Twelve spin-polarized electrons on Haldane's sphere at 2l = 22 with V₁, V₃, V₅ and V₇ repulsion

N = 12 spin-polarized electrons share the 23 orbitals of one Landau level on a sphere, a finite shell with l = 11. That is the value 2l = 2 N − 2 of the composite-fermion liquid ν = 1/2 state. With n_m the number of pairs of angular momentum 2l − m (m odd), and Haldane's pseudopotentials V_m as coefficients,
H = n₁ + 0.6 n₃ + 0.4 n₅ + 0.2 n₇.
Bound the ground-state energy E.

After allowing for any numerical error, bounds are rounded outwards (lower ones down, upper ones up), and the certificate's constant down. Gaps come from the printed numbers.

The 11 numbers n_m ≥ 0 sum to 66. Spread evenly over the pair states they give 22.59, the mean energy of all 1,352,078 states. The occupations 11100000000111111111000 of the L_z orbitals give E ≤ 20.25. An unrestricted determinant (0.1 s) gives E ≤ 20.13. The best vector in 32,540 occupation states (3 s) gives E ≤ 19.50. Gaps to the best upper bound are given as shares of the 3.09 gained below that mean.

Minimizing ⟨H⟩ over mean n_m, under conditions that every state obeys, bounds E from below. The rank-k density multipole has the square G_k = 12 + 2 Σ R_k(m) n_m ≥ 0, where the 6j symbol in R_k(m) = 23(−1)^m{11 11 22−m; 11 11 k} makes it a polynomial in x = (22 − m)(23 − m)/264 − 1: R₁ = x, R₂ = (264 x² + x − 88)/175. The eleven holes form h_m = n_m − (1/23) w_m ≥ 0 pairs in a channel of w_m states, so n₁ ≥ 43/23, n₃ ≥ 39/23, n₅ ≥ 35/23 and so on.
With G₁ alone, the minimum 11.60 has n₃ = 58/3 and n₉ = 140/3, where R₁ ≈ 0.439, −0.311 and G₁ = 0. Dually, with rounded multipliers, every V_m ≥ 0.2484 + 0.8000 R₁, and Σ R_k n_m ≥ −6, so E ≥ 66·0.2484 − 6·0.8000 ≥ 11.59.
With G₁ and G₂ alone, the minimum 16.54 has n₁ ≈ 16.54, n₉ = 44.99 and n₂₁ ≈ 4.47, where R₂ ≈ 0.350, −0.359, 0.977 and G₁ = G₂ = 0. Dually, again with rounded multipliers, every V_m ≥ 0.3471 + 0.7030 R₁ + 0.3587 R₂, so E ≥ 66·0.3471 − 6·1.0617 ≥ 16.53.
With G₁, …, G₅ alone, the minimum 17.35 has n₁ ≈ 2.51, n₃ ≈ 24.73, n₉ ≈ 27.33, n₁₇ ≈ 9.50 and n₁₉ ≈ 1.93, where R₅ ≈ −0.463, 0.173, −0.354, 0.143, −0.406 and G₁ = G₂ = G₃ = G₅ = 0.
With G₁, …, G₈ alone, the minimum 17.43 has n₁ ≈ 2.30, n₃ ≈ 25.22, n₉ ≈ 26.19, n₁₅ ≈ 5.84, n₁₇ ≈ 3.14 and n₂₁ ≈ 3.31, where R₈ ≈ −0.225, −0.060, −0.217, 0.099, −0.402, 0.727 and G₁ = G₂ = G₃ = G₅ = G₈ = 0.
Each row gives the bound, and the multipole that its minimum violates most, both from unrounded n_m.
conditions | E ≥ | gap | worst multipole | time
G_k, k ≤ 1 | 11.60 | 256% | G₂ = −30 | <1 ms
G_k, k ≤ 2 | 16.54 | 96% | G₅ = −43 | <1 ms
G_k, k ≤ 3 | 16.54 | 96% | G₅ = −43 | <1 ms
G_k, k ≤ 4 | 16.54 | 96% | G₅ = −43 | <1 ms
G_k, k ≤ 5 | 17.35 | 70% | G₈ = −12 | 1 ms
G_k, k ≤ 6 | 17.35 | 70% | G₈ = −12 | 1 ms
G_k, k ≤ 8 | 17.43 | 67% | G₉ = −17 | 2 ms
G_k, k ≤ 10 | 18.03 | 48% | G₁₂ = −7.1 | 4 ms
G_k, k ≤ 12 | 18.11 | 45% | G₁₈ = −1.3 | 4 ms
G_k, k ≤ 16 | 18.11 | 45% | G₁₈ = −1.3 | 5 ms
G_k, k ≤ 20 | 18.16 | 43% | all ≥ 0 | 6 ms
all G_k, holes | 18.21 | 42% | all ≥ 0 | 9 ms

A rounded certificate for the full linear program subtracts
0.344 G₁ + 0.1584 G₂ + 0.0017 G₄ + 0.0145 G₅ + 0.0035 G₈ + 0.0081 G₉ + 0.0116 G₁₁ + 0.0602 G₁₂ + 0.0497 G₁₈ + 0.061 h₅
from H, leaving the constant −7.7276 and pair energies ≥ 0.3930. So E ≥ 66·0.3930 − 7.7276 ≥ 18.21. The best trial state's excess of 1.29 over that sits, by unrounded values, in h₅ (31%), G₁₂ (19%), G₁₈ (16%), G₂ (15%), G₅ (9%) and G₁₁ (4%), with the other 6% in smaller terms.

For cubic O, O†O + OO† has no three-body part, so it constrains the n_m too. Its positivity for O = a†a†a† (T1: 29 blocks up to 4×4, 30 ms) gives 18.67 (gap 27%). Adding O = a†a†a (T2: 33 blocks up to 11×11, 80 ms) gives 19.20 (gap 9.7%). In all, 19.20 ≤ E ≤ 19.50, with the lower bound from the run with T2, whose own certificate isn't printed.

The mean n_m for m ≤ 19 at each optimum, and the structure factor from all the unrounded n_m (uncertified):
m | x | spread evenly | linear program | + T1, T2 | best trial
1 | 0.75 | 11.22 | 5.25 | 6.38 | 6.72
3 | 0.44 | 10.17 | 19.79 | 15.08 | 13.72
5 | 0.16 | 9.13 | 1.52 | 6.30 | 8.05
7 | −0.09 | 8.09 | 2.40 | 6.30 | 6.59
9 | −0.31 | 7.04 | 16.33 | 11.27 | 9.27
11 | −0.50 | 6.00 | 10.92 | 7.41 | 7.95
13 | −0.66 | 4.96 | 2.60 | 4.89 | 5.16
15 | −0.79 | 3.91 | 2.42 | 2.81 | 3.17
17 | −0.89 | 2.87 | 1.10 | 2.54 | 2.41
19 | −0.95 | 1.83 | 2.63 | 1.96 | 1.94
G_k/12 for k = 1, …, 12, linear program: 0, 0, 0.86, 0, 0, 2.62, 1.63, 0, 0, 0.24, 0, 0.
+ T1, T2: 0.005, 0.07, 0.59, 0.45, 0.50, 1.58, 1.12, 0.43, 0.26, 0.35, 0.31, 0.27.
Best trial: 0.00, 0.10, 0.56, 0.48, 0.66, 1.40, 0.85, 0.51, 0.44, 0.40, 0.34, 0.34.

With the same H and other fluxes:
2l | E ≥ | E ≤
20 | 21.46 | 21.73
21 | 20.28 | 20.52
22 | 19.20 | 19.50
23 | 18.20 | 18.47
The cusp E(21) + E(23) − 2E(22) lies between −0.52 and 0.59, which leaves its sign open.